A Robin wall in a quartic potential

(a) A particle on x > 0, with ψ′(0) = −3ψ(0), has H = −d²/dx² + V with V = 2x⁴ + x²/4 − 2x (ħ²/2m = 1). Enclose its lowest energy E₀.
(b) As in (a), with V = 2x⁴ + 2x² − 2x.
(c) As in (a), with V = 2x⁴ + 4x² − 2x.

Bounds are rounded outwards (lower ones down, upper ones up). Gaps and percentages come from the rounded numbers as printed.

(a) The energy is ∫(ψ′² + Vψ²) − 3ψ(0)². Completing the square with any W gives ∫((ψ′ + Wψ)² + Uψ²), with U = V + W′ − W², plus a boundary term. The boundary term is (W(0) − 3)ψ(0)², so W(0) = 3 gives E₀ ≥ inf U.

For W = 3, U = 2x⁴ + x²/4 − 2x − 9, and
  U + 148/15 = 2x⁴ + x²/4 − 2x + 13/15 = 2(x² − 3/8)² + (7/4)(x − 4/7)² + 47/3360 ≥ 0
so E₀ ≥ −148/15 > −9.8667.

With W = 3 + ax, inf U is largest near a = −0.318. For W = 3 − x/3, U = 2x⁴ + x²/4 − 2x − 1/3 − (x²/9 − 2x + 9), and
  U + 28/3 = 2x⁴ + 5x²/36 ≥ 0
so E₀ ≥ −28/3 > −9.3334.

With W = 3 + ax + bx², inf U is largest near a = −0.311 and b = 0.153. For W = 3 − 5x/16 + 3x²/16, U = 2x⁴ + x²/4 − 2x + 3x/8 − 5/16 − (9x⁴/256 − 15x³/128 + 313x²/256 − 15x/8 + 9), and
  U + 149/16 = 503x⁴/256 + 15x³/128 − 249x²/256 + x/4 = x(x − 1/3)²(503x/256 + 719/3840) + (1587/1280)x(x − 89/207)² ≥ 0
so E₀ ≥ −149/16 = −9.3125.

Upper bound. In this form of the energy a trial state needs no condition at 0. Take ψ = φ = e^(−3x), so that ψ′/φ = −3. Averaging over the normalized φ², ⟨xⁿ⁺¹⟩/⟨xⁿ⟩ = (n + 1)/6, so ⟨x⟩ = 1/6, ⟨x²⟩ = 1/18 and ⟨x⁴⟩ = 1/54. Then
  kinetic = 9
  potential = ⟨2x⁴ + x²/4 − 2x⟩ = 1/27 + 1/72 − 1/3 = −61/216
Also ψ(0)²/∫φ² = 6, so E₀ ≤ (9 − 61/216 − 18) = −2005/216 < −9.2824.

So −9.3125 ≤ E₀ ≤ −9.2824, a gap of 5.3% of the height above the sum of min V and the bare contact level (0.565). Numerically (uncertified) E₀ ≈ −9.28568. On the same scale the lower bounds −9.8667, −9.3334 and −9.3125 miss it by 103%, 8.4% and 4.7%, and the upper by 0.58%.

(b) The boundary term is (W(0) − 3)ψ(0)², so W(0) = 3 gives E₀ ≥ inf U.

For W = 3, U = 2x⁴ + 2x² − 2x − 9, and
  U + 283/30 = 2x⁴ + 2x² − 2x + 13/30 = x(x − 1/3)²(2x + 4/3) + (8/3)(x − 29/72)² + 7/9720 ≥ 0
so E₀ ≥ −283/30 > −9.4334.

With W = 3 + ax, inf U is largest near a = −0.217. For W = 3 − x/4, U = 2x⁴ + 2x² − 2x − 1/4 − (x²/16 − 3x/2 + 9), and
  U + 1857/200 = 2x⁴ + 31x²/16 − x/2 + 7/200 = (25/14)(x − 7/50)² + 2x⁴ + 17x²/112 ≥ 0
so E₀ ≥ −1857/200 = −9.285.

With W = 3 + ax + bx², inf U is largest near a = −0.210 and b = 0.448. For W = 3 − 5x/24 + 5x²/12, U = 2x⁴ + 2x² − 2x + 5x/6 − 5/24 − (25x⁴/144 − 25x³/144 + 1465x²/576 − 5x/4 + 9), and
  U + 9213/1000 = (x − 3/10)²(263x²/144 + 457x/360 + 7/135) + 11x²/5400 + 7x/36000 ≥ 0
so E₀ ≥ −9213/1000 = −9.213.

Upper bound. Take ψ = (1 + x/2)φ with φ = e^(−7x/2), so that ψ′/φ = −7x/4 − 3. Averaging over the normalized φ², ⟨xⁿ⁺¹⟩/⟨xⁿ⟩ = (n + 1)/7, so ⟨x⟩ = 1/7, ⟨x²⟩ = 2/49, ⟨x³⟩ = 6/343, ⟨x⁴⟩ = 24/2401, ⟨x⁵⟩ = 120/16807 and ⟨x⁶⟩ = 720/117649. Then
  norm = ⟨x²/4 + x + 1⟩ = 1/98 + 1/7 + 1 = 113/98
  kinetic = ⟨49x²/16 + 21x/2 + 9⟩ = 1/8 + 3/2 + 9 = 85/8
  potential = ⟨x⁶/2 + 2x⁵ + 5x⁴/2 + 3x³/2 − 2x⟩ = 360/117649 + 240/16807 + 60/2401 + 9/343 − 2/7 = −25547/117649
Also ψ(0)²/∫φ² = 7, so E₀ ≤ (85/8 − 25547/117649 − 21)/(113/98) < −9.1861.

So −9.2130 ≤ E₀ ≤ −9.1861, a gap of 11% of the height above the sum of min V and the bare contact level (0.239). Numerically (uncertified) E₀ ≈ −9.19032. On the same scale the lower bounds −9.4334, −9.2850 and −9.2130 miss it by 102%, 40% and 9.5%, and the upper by 1.8%.

(c) The boundary term is (W(0) − 3)ψ(0)², so W(0) = 3 gives E₀ ≥ inf U.

For W = 3, U = 2x⁴ + 4x² − 2x − 9, and
  U + 37/4 = 2x⁴ + 4x² − 2x + 1/4 = 4(x − 1/4)² + 2x⁴ ≥ 0
so E₀ ≥ −37/4 = −9.25.

With W = 3 + ax + bx², inf U is largest near a = −0.100 and b = 0.758. For W = 3 − x/10 + 19x²/25, U = 2x⁴ + 4x² − 2x + 38x/25 − 1/10 − (361x⁴/625 − 19x³/125 + 457x²/100 − 3x/5 + 9), and
  U + 4551/500 = (x − 1/3)²(889x²/625 + 2063x/1875 + 41/7500) + 47x/33750 + 47/33750 ≥ 0
so E₀ ≥ −4551/500 = −9.102.

Upper bound. Take ψ = (1 + 3x/4)φ with φ = e^(−15x/4), so that ψ′/φ = −45x/16 − 3. Averaging over the normalized φ², ⟨xⁿ⁺¹⟩/⟨xⁿ⟩ = 2(n + 1)/15, so ⟨x⟩ = 2/15, ⟨x²⟩ = 8/225, ⟨x³⟩ = 16/1125, ⟨x⁴⟩ = 128/16875, ⟨x⁵⟩ = 256/50625 and ⟨x⁶⟩ = 1024/253125. Then
  norm = ⟨9x²/16 + 3x/2 + 1⟩ = 1/50 + 1/5 + 1 = 61/50
  kinetic = ⟨2025x²/256 + 135x/8 + 9⟩ = 9/32 + 9/4 + 9 = 369/32
  potential = ⟨9x⁶/8 + 3x⁵ + 17x⁴/4 + 39x³/8 + x² − 2x⟩ = 128/28125 + 256/16875 + 544/16875 + 26/375 + 8/225 − 4/15 = −9266/84375
Also ψ(0)²/∫φ² = 15/2, so E₀ ≤ (369/32 − 9266/84375 − 45/2)/(61/50) < −9.0807.

So −9.1020 ≤ E₀ ≤ −9.0807, a gap of 14% of the height above the sum of min V and the bare contact level (0.156). Numerically (uncertified) E₀ ≈ −9.08680. On the same scale the lower bounds −9.2500 and −9.1020 miss it by 105% and 9.7%, and the upper by 3.9%.